Order of two Bloch levels at Γ in a tetragonal lattice with space group P4/ncc

A particle in the infinite continuum has H = −∇² + V, with

V = −0.3 C₁ − 0.3 C₂ − 0.1 C₃
C₁ = cos 2z
C₂ = sin x sin 2z + sin y sin 2z
C₃ = sin 2x cos y sin 3z − cos x sin 2y sin 3z

The coordinates are the phases bᵢ·r of the cell's reciprocal basis, so ∇² = ∂x² + ∂y² + 0.25∂z², with energies in units of ħ²b₁²/2m. Reciprocal vectors G = (h, j, l) have integer entries, and |G|² = h² + j² + 0.25l².

At Bloch vector k = (0, 0, 0), sector A is odd under (x, y, z) → (−x + π, y, z + π), (−y + π, −x + π, z + π) and (−y, x + π, −z). Sector B is even under (x + π, y + π, −z), and odd under (−x + π, y, z + π) and (−y + π, −x + π, z + π). Bound their lowest levels, E_A and E_B, and Δ = E_B − E_A.

Bounds are rounded outwards (lower ones down, upper ones up), and each term in a sum's upper bound is rounded up. Percentages, and bounds on Δ for this V, come from the printed numbers.

Term by term V ≥ −(0.3×1 + 0.3×2 + 0.1×2) = −1.1, and subdividing the cell proves V ≥ v = −0.671.

Sector A has symmetrized waves of kinetic energy 0.25, 1.25, 2.25, …, of which six are needed.

function | kinetic energy t | mean square
f₁ = sin z | 0.25 | 1/2
f₂ = sin x cos z + sin y cos z | 1.25 | 1/2
f₃ = sin 3z | 2.25 | 1/2
f₄ = sin x cos 3z + sin y cos 3z | 3.25 | 1/2
f₅ = sin 2x cos y cos 2z − cos x sin 2y cos 2z | 6 | 1/4
f₆ = sin 2x cos y cos 4z − cos x sin 2y cos 4z | 9 | 1/4

C₁f₁ = −(1/2) f₁ + (1/2) f₃
C₂f₁ = (1/2) f₂ − (1/2) f₄
C₃f₁ = (1/2) f₅ − (1/2) f₆
Vf₁ = 0.15 f₁ − 0.15 f₂ − 0.15 f₃ + 0.15 f₄ − 0.05 f₅ + 0.05 f₆

So f₁ has energy θ = 0.25 + 0.15 = 0.4, and squared couplings (after normalization) w₂ = 0.15² = 0.0225, w₃ = 0.15² = 0.0225, w₄ = 0.15² = 0.0225, w₅ = 0.05²/2 = 0.00125 and w₆ = 0.05²/2 = 0.00125. Orthogonal to f₁, H ≥ t + v ≥ 1.25 − 0.671 = 0.579. By the Schur complement, any E below 0.579 with Σ w/(t + v − E) ≤ θ − E is a lower bound. At E = 0.29 the sum is 0.0225/0.289 + 0.0225/1.289 + 0.0225/2.289 + 0.00125/5.039 + 0.00125/8.039 ≤ 0.078 + 0.018 + 0.010 + 0.001 + 0.001 = 0.108, and θ − E = 0.11, so E_A ≥ 0.29. Temple's inequality, with variance Σw = 0.07 and the second level at least 0.579, gives 0.4 − 0.07/0.179 ≥ 0.00. V averages −0.15 in f₂, so f₁ + u f₂ has energy (0.4 − 0.3 u + 1.1 u²)/(1 + u²), and u = 0.21 gives E_A ≤ 0.37.

Sector B starts at t = 0.25, 1.25, 2.25, …, of which six are needed.

function | t | mean square
g₁ = cos z | 0.25 | 1/2
g₂ = sin x sin z + sin y sin z | 1.25 | 1/2
g₃ = cos 3z | 2.25 | 1/2
g₄ = sin x sin 3z + sin y sin 3z | 3.25 | 1/2
g₅ = sin 2x cos y sin 2z − cos x sin 2y sin 2z | 6 | 1/4
g₆ = sin 2x cos y sin 4z − cos x sin 2y sin 4z | 9 | 1/4

C₁g₁ = (1/2) g₁ + (1/2) g₃
C₂g₁ = (1/2) g₂ + (1/2) g₄
C₃g₁ = (1/2) g₅ + (1/2) g₆
Vg₁ = −0.15 g₁ − 0.15 g₂ − 0.15 g₃ − 0.15 g₄ − 0.05 g₅ − 0.05 g₆

Here θ = 0.25 − 0.15 = 0.1, and w₂ = 0.15² = 0.0225, w₃ = 0.15² = 0.0225, w₄ = 0.15² = 0.0225, w₅ = 0.05²/2 = 0.00125 and w₆ = 0.05²/2 = 0.00125. E must stay below 1.25 − 0.671 = 0.579. At E = 0.034 the sum is 0.0225/0.545 + 0.0225/1.545 + 0.0225/2.545 + 0.00125/5.295 + 0.00125/8.295 ≤ 0.0413 + 0.0146 + 0.0089 + 0.0003 + 0.0002 = 0.0653, and θ − E = 0.066, so E_B ≥ 0.034. Temple's inequality, with variance Σw = 0.07, gives 0.1 − 0.07/0.479 ≥ −0.047. V averages 0.15 in g₂, so g₁ + u g₂ has energy (0.1 − 0.3 u + 1.4 u²)/(1 + u²), and u = 0.11 gives E_B ≤ 0.083.

So far −0.336 ≤ Δ ≤ −0.207, which already puts B lower. Now let P project on a sector's n functions of least kinetic energy, listed above or not. Ritz's upper bound ignores the rest. Schur's lower bound keeps the couplings to them, but lowers V to −0.671 among them. Aronszajn's lowers W = V + 0.671 ≥ 0 to WP(PWP)⁻¹PW, and also bounds the second level, which Temple's inequality needs.

sector | n | Ritz (upper) | Schur | Aronszajn | Temple | (upper − best lower)/splitting | time
A | 1 | 0.400 | 0.293 | 0.303 | 0.142 | 35% | 5 ms
A | 4 | 0.3521 | 0.3449 | 0.3451 | 0.3272 | 2.5% | 5 ms
A | 9 | 0.34695 | 0.34642 | 0.34642 | 0.34259 | 0.19% | 5 ms
A | 21 | 0.3464838 | 0.3464792 | 0.3464792 | 0.3464127 | 0.0016% | 7 ms
B | 1 | 0.100 | 0.034 | 0.041 | −0.027 | 21% | 5 ms
B | 4 | 0.075 | 0.063 | 0.063 | 0.050 | 4.3% | 5 ms
B | 9 | 0.06568 | 0.06545 | 0.06545 | 0.06432 | 0.082% | 5 ms
B | 21 | 0.0654747 | 0.0654729 | 0.0654729 | 0.0654574 | 0.00064% | 7 ms

Hence −0.2810109 ≤ Δ ≤ −0.2810045, and B is lower. Among all the levels at this k (uncertified), E_A is band 3 and E_B is band 2.

First-order perturbation theory gives Δ = −0.3. Second order gives 0.4 − 0.0225/1 − 0.0225/2 − 0.0225/3 − 0.00125/5.75 − 0.00125/8.75 ≈ 0.3584 for A, which is provably too high, by about 4.2% of |Δ|. For B it gives 0.1 − 0.0225/1 − 0.0225/2 − 0.0225/3 − 0.00125/5.75 − 0.00125/8.75 ≈ 0.0584, which is provably too low, by about 2.5% of |Δ|.

With λV in place of V, second order predicts Δ ≈ −0.3 λ.

λ | predicted | certified Δ
−1 | 0.300 | [0.281, 0.282]
0.25 | −0.0750 | [−0.0748, −0.0747]
0.5 | −0.150 | [−0.148, −0.147]
1 | −0.300 | [−0.282, −0.281]
2 | −0.600 | [−0.447, −0.446]
4 | −1.20 | [−0.425, −0.424]